A ladder of bounds on the lowest ¹Σg⁺, ³Σu⁺ and ¹Σu⁺ levels of two electrons on three charges 5/4 (line, R = 2.5 bohr)

Two electrons move in the continuum around fixed point charges: X(1), X(2) and X(3) lie on a line in that order, with spacing R, where R = 2.5. In atomic units Ĥ = h₁ + h₂ + 1/r₁₂, with h = −∇²/2 − (5/4)/r_X(1) − (5/4)/r_X(2) − (5/4)/r_X(3). Energies omit the Coulomb energy among the centres, 2·(25/16)/2.5 + (25/16)/5 = 1.5625. The point group is D∞h, of whose rotations about the z axis only multiples of 45° are used to sort the states. In each of the sectors ¹Σg⁺ (totally symmetric), ³Σu⁺ (transforming like z) and ¹Σu⁺, the levels are E₀ ≤ E₁ ≤ …, with each multiplet counted once. Enclose E₀.

Bounds are rounded outwards (lower ones and ρ down, upper ones up). Percentage gaps come from the printed numbers.

The simplest bound unites the centres. With the hydrogen-like g_A = −∇²/2 − 3.75/r_A, h = (1/3)g_X(1) + (1/3)g_X(2) + (1/3)g_X(3), so dropping the repulsion and filling each g's shells gives at least −14.0625 for singlets (1s²) and −8.7890625 for triplets (1s 2s). The states of h below −0.321 are counted by the eigenvalues above 1 of its Birman–Schwinger kernel. Expanding that in 1518 Sturmians, with a bound on the rest, shows that eigenvalue number 32 is at most 0.985, so there are only 31: 6×σg + 5×σu + 4×πu + 2×πg + 2×δg + δu + φu. Gaussian orbitals |i⟩ approximate those, and 2×πu + 3×σg + πg + 2×σu + δg more allow for correlation. Bounds on their residuals prove h ≥ Σ eᵢ|i⟩⟨i| − 0.321(1 − P), where P projects on all 44. These are the main ones used below, with their radius about the centre of charge, their mean inverse distance from each kind of centre (which shows where they sit) and their e:

orbital | √⟨r²⟩ | ⟨1/r_X(1)⟩ | ⟨1/r_X(2)⟩ | e
1σg | 1.59 | 0.48 | 1.11 | −1.8265
1σu | 2.61 | 0.75 | 0.44 | −1.5379
2σg | 2.60 | 0.71 | 0.68 | −1.3550
2σu | 4.0 | 0.36 | 0.39 | −0.6782
3σu | 4.2 | 0.36 | 0.30 | −0.5917

¹Σg⁺ has 9·10/2 (σg⊗σg) + 7·8/2 (σu⊗σu) + 6·7/2 (πu⊗πu) + 3·4/2 (πg⊗πg) + 3·4/2 (δg⊗δg) + 1·2/2 (δu⊗δu) + 1·2/2 (φu⊗φu) = 108 configurations. ³Σu⁺ has 9·7 (σg⊗σu) + 6·3 (πu⊗πg) + 3·1 (δg⊗δu) = 84 configurations. ¹Σu⁺ has 9·7 (σg⊗σu) + 6·3 (πu⊗πg) + 3·1 (δg⊗δu) = 84 configurations. Without repulsion a configuration has its bare energy, the sum of its e. A state with an electron outside P is only known to lie above −1.8265 − 0.321 = −2.1475, a ceiling on every bound from these orbitals. Bazley's projection restores part of the repulsion: by Cauchy–Schwarz, 1/r₁₂ is at least the operator that is (Q r₁₂ Q)⁻¹ on a set Q of configurations and 0 elsewhere, so that replacement lowers every level.

Alone in Q, a configuration is lifted by 1/⟨r₁₂⟩, which is less than its true ⟨1/r₁₂⟩, while the others stay at their bare energies. The lowest few are:

sector | configuration | bare | ⟨r₁₂⟩ | bare + 1/⟨r₁₂⟩ | ⟨1/r₁₂⟩
¹Σg⁺ | (1σg)² | −1.8265 − 1.8265 = −3.6530 | 2.013 | −3.16 | 0.687
¹Σg⁺ | 1σg 2σg | −1.8265 − 1.3550 = −3.1815 | 2.608 | −2.80 | 0.624
¹Σg⁺ | (1σu)² | −1.5379 − 1.5379 = −3.0758 | 3.202 | −2.76 | 0.523
¹Σg⁺ | (2σg)² | −1.3550 − 1.3550 = −2.7100 | 3.191 | −2.40 | 0.511
³Σu⁺ | 1σg 1σu | −1.8265 − 1.5379 = −3.3644 | 3.316 | −3.06 | 0.347
³Σu⁺ | 1σu 2σg | −1.5379 − 1.3550 = −2.8929 | 4.390 | −2.67 | 0.277
³Σu⁺ | 1σg 2σu | −1.8265 − 0.6782 = −2.5047 | 3.923 | −2.25 | 0.325
³Σu⁺ | 1σg 3σu | −1.8265 − 0.5917 = −2.4182 | 4.219 | −2.18 | 0.284
¹Σu⁺ | 1σg 1σu | −1.8265 − 1.5379 = −3.3644 | 2.316 | −2.93 | 0.558
¹Σu⁺ | 1σu 2σg | −1.5379 − 1.3550 = −2.8929 | 2.022 | −2.40 | 0.723
¹Σu⁺ | 1σg 2σu | −1.8265 − 0.6782 = −2.5047 | 3.841 | −2.24 | 0.399
¹Σu⁺ | 1σg 3σu | −1.8265 − 0.5917 = −2.4182 | 4.204 | −2.18 | 0.304

With Q made of all configurations of the lowest orbitals (41 s in all), each sector's first two levels are bounded as follows:

orbitals | size of Q in ¹Σg⁺ | E₀ ≥ | E₁ ≥ | size of Q in ³Σu⁺ | E₀ ≥ | E₁ ≥ | size of Q in ¹Σu⁺ | E₀ ≥ | E₁ ≥
1 | 1 | −3.1815 | −3.1562 | 0 | −3.3644 | −2.8929 | 0 | −3.3644 | −2.8929
2 | 2 | −3.1815 | −3.1524 | 1 | −3.0628 | −2.8929 | 1 | −2.9326 | −2.8929
3 | 4 | −3.1538 | −2.7958 | 2 | −3.0544 | −2.6364 | 2 | −2.9308 | −2.5047
5 | 5 | −3.1511 | −2.7947 | 2 | −3.0544 | −2.6364 | 2 | −2.9308 | −2.5047
8 | 9 | −3.1471 | −2.7925 | 4 | −3.0537 | −2.6363 | 4 | −2.9272 | −2.5047
12 | 15 | −3.1462 | −2.7861 | 10 | −3.0493 | −2.6235 | 10 | −2.9157 | −2.3341
18 | 29 | −3.1440 | −2.7824 | 18 | −3.0489 | −2.6223 | 18 | −2.9147 | −2.3271
31 | 54 | −3.1431 | −2.7797 | 40 | −3.0479 | −2.6197 | 40 | −2.9118 | −2.3232
37 | 77 | −3.1389 | −2.7778 | 57 | −3.0473 | −2.6192 | 57 | −2.9076 | −2.3113
44 | 108 | −3.1332 | −2.7658 | 84 | −3.0445 | −2.6128 | 84 | −2.8998 | −2.2957

For a normalized ψ of K symmetrized correlated Gaussians, λ = ⟨Ĥ⟩ is an upper bound and r = (Ĥ − λ)ψ is the residual. If λ < ρ ≤ E₁, then (Ĥ − E₀)(Ĥ − ρ) ≥ 0, which gives Temple's E₀ ≥ λ − ‖r‖²/(ρ − λ). Even with half its kinetic energy, h is certified to stay above −2.8. So with T the electrons' kinetic energy and any s > 0, Ĥ + c ≥ (T + s)/2 for c = 5.6 + s/2. Dividing the product by Ĥ + c discounts the residual's short wavelengths, and gives the weighted bound E₀ ≥ λ − μ(ρ + c)/(ρ − λ) for a certified μ ≥ 2⟨r|(T + s)⁻¹|r⟩. Both norms are rounded up far enough to cover the rounding of λ.

¹Σg⁺ has ρ = −2.766, s = 1 and c = 6.1:

K | λ | ‖r‖² | μ | Temple's bound | weighted bound | seconds
4 | −3.072 | 1.13 | 0.0863 | −6.77 | −4.013 | 0.2
8 | −3.107 | 0.838 | 0.0335 | −5.57 | −3.435 | 0.5
16 | −3.1197 | 0.541 | 0.00804 | −4.65 | −3.1955 | 1.1
32 | −3.12256 | 0.236 | 0.00105 | −3.785 | −3.13238 | 2.7
64 | −3.122930 | 0.0912 | 9.50×10⁻⁵ | −3.379 | −3.123818 | 6.4
128 | −3.1229628 | 0.0343 | 7.11×10⁻⁶ | −3.2191 | −3.1230293 | 21
256 | −3.12296504 | 0.0126 | 8.90×10⁻⁷ | −3.1583 | −3.12297336 | 80

In the last row ρ − λ = 0.35696504, so the weighted bound subtracts 8.90×10⁻⁷·3.334/0.35696504 ≤ 0.00000832.

³Σu⁺ has ρ = −2.613, s = 1 and c = 6.1:

K | λ | ‖r‖² | μ | Temple's bound | weighted bound | seconds
4 | −2.998 | 1.17 | 0.0786 | −6.04 | −3.710 | 0.2
8 | −3.031 | 0.707 | 0.0211 | −4.73 | −3.208 | 0.5
16 | −3.0397 | 0.428 | 0.00387 | −4.05 | −3.0714 | 0.9
32 | −3.04124 | 0.194 | 0.000509 | −3.495 | −3.04539 | 2.1
64 | −3.041433 | 0.0656 | 3.91×10⁻⁵ | −3.195 | −3.041752 | 6.8
128 | −3.0414471 | 0.0258 | 3.03×10⁻⁶ | −3.1017 | −3.0414718 | 22
256 | −3.04144811 | 0.0112 | 4.64×10⁻⁷ | −3.0676 | −3.04145189 | 80

In the last row ρ − λ = 0.42844811, so the weighted bound subtracts 4.64×10⁻⁷·3.487/0.42844811 ≤ 0.00000378.

¹Σu⁺ has ρ = −2.296, s = 1 and c = 6.1:

K | λ | ‖r‖² | μ | Temple's bound | weighted bound | seconds
4 | −2.850 | 1.31 | 0.0743 | −5.22 | −3.361 | 0.2
8 | −2.877 | 0.992 | 0.0294 | −4.59 | −3.070 | 0.4
16 | −2.8883 | 0.519 | 0.00530 | −3.765 | −2.9224 | 0.9
32 | −2.89025 | 0.247 | 0.000898 | −3.306 | −2.89600 | 1.9
64 | −2.890583 | 0.0885 | 8.15×10⁻⁵ | −3.040 | −2.891105 | 5.6
128 | −2.8906105 | 0.0368 | 6.46×10⁻⁶ | −2.9525 | −2.8906519 | 17
256 | −2.89061252 | 0.0130 | 9.08×10⁻⁷ | −2.9125 | −2.89061833 | 66

In the last row ρ − λ = 0.59461252, so the weighted bound subtracts 9.08×10⁻⁷·3.804/0.59461252 ≤ 0.00000581.

Here are the lower bounds together. In brackets is each one's gap to the best upper bound, relative to the ionization energy (the ion's ground energy, from a separate trial function, less this level's upper bound: −1.826 + 3.122 = 1.296 for ¹Σg⁺, −1.826 + 3.041 = 1.215 for ³Σu⁺, −1.826 + 2.890 = 1.064 for ¹Σu⁺).

method | ¹Σg⁺ | ³Σu⁺ | ¹Σu⁺
united centres | −14.063 (844%) | −8.79 (473%) | −14.063 (1050%)
bare | −3.6530 (41%) | −3.3644 (27%) | −3.3644 (45%)
Bazley, one configuration | −3.1815 (4.5%) | −3.0628 (1.8%) | −2.9326 (3.9%)
Bazley, 44 orbitals | −3.1332 (0.79%) | −3.0445 (0.25%) | −2.8998 (0.86%)
Temple | −3.1583 (2.7%) | −3.0676 (2.2%) | −2.9125 (2.1%)
weighted | −3.12297336 (0.00064%) | −3.04145189 (0.00031%) | −2.89061833 (0.00055%)
E₀ ∈ | [−3.12297336, −3.12296504] | [−3.04145189, −3.04144811] | [−2.89061833, −2.89061252]

³Σu⁺ − ¹Σg⁺ is in [0.08151315, 0.08152525], and the first row whose bound on ³Σu⁺ proves that order is "Bazley, one configuration". ¹Σu⁺ − ¹Σg⁺ is in [0.23234671, 0.23236084], and the first row whose bound on ¹Σu⁺ proves that order is "Bazley, one configuration". Adding 1.5625 for the centres puts ¹Σg⁺ above −1.561, at least 0.001 above separated centres with one 1s electron on a charge 5/4 and one 1s electron on another charge 5/4 (−25/32 − 25/32 = −1.5625). Adding 1.5625 for the centres puts ³Σu⁺ above −1.479, at least 0.083 above separated centres with one 1s electron on a charge 5/4 and one 1s electron on another charge 5/4. The lowest triplet is ³Σu⁺, as the same methods give ³Σg⁺ ≥ −2.8151, ³Πu ≥ −2.4260, ³Πg ≥ −2.2691 and at least −2.1628 in every other sector. The last trial functions have these means, which are not bounds (Σ runs over the electrons, and equivalent centres are averaged):

state | kinetic energy | r₁₂ | 1/r₁₂ | Σ1/r_X(1) | Σ1/r_X(2)
¹Σg⁺ | 1.339 | 3.13 | 0.403 | 1.144 | 1.605
³Σu⁺ | 1.544 | 3.82 | 0.297 | 1.286 | 1.334
¹Σu⁺ | 1.662 | 2.84 | 0.414 | 1.154 | 1.665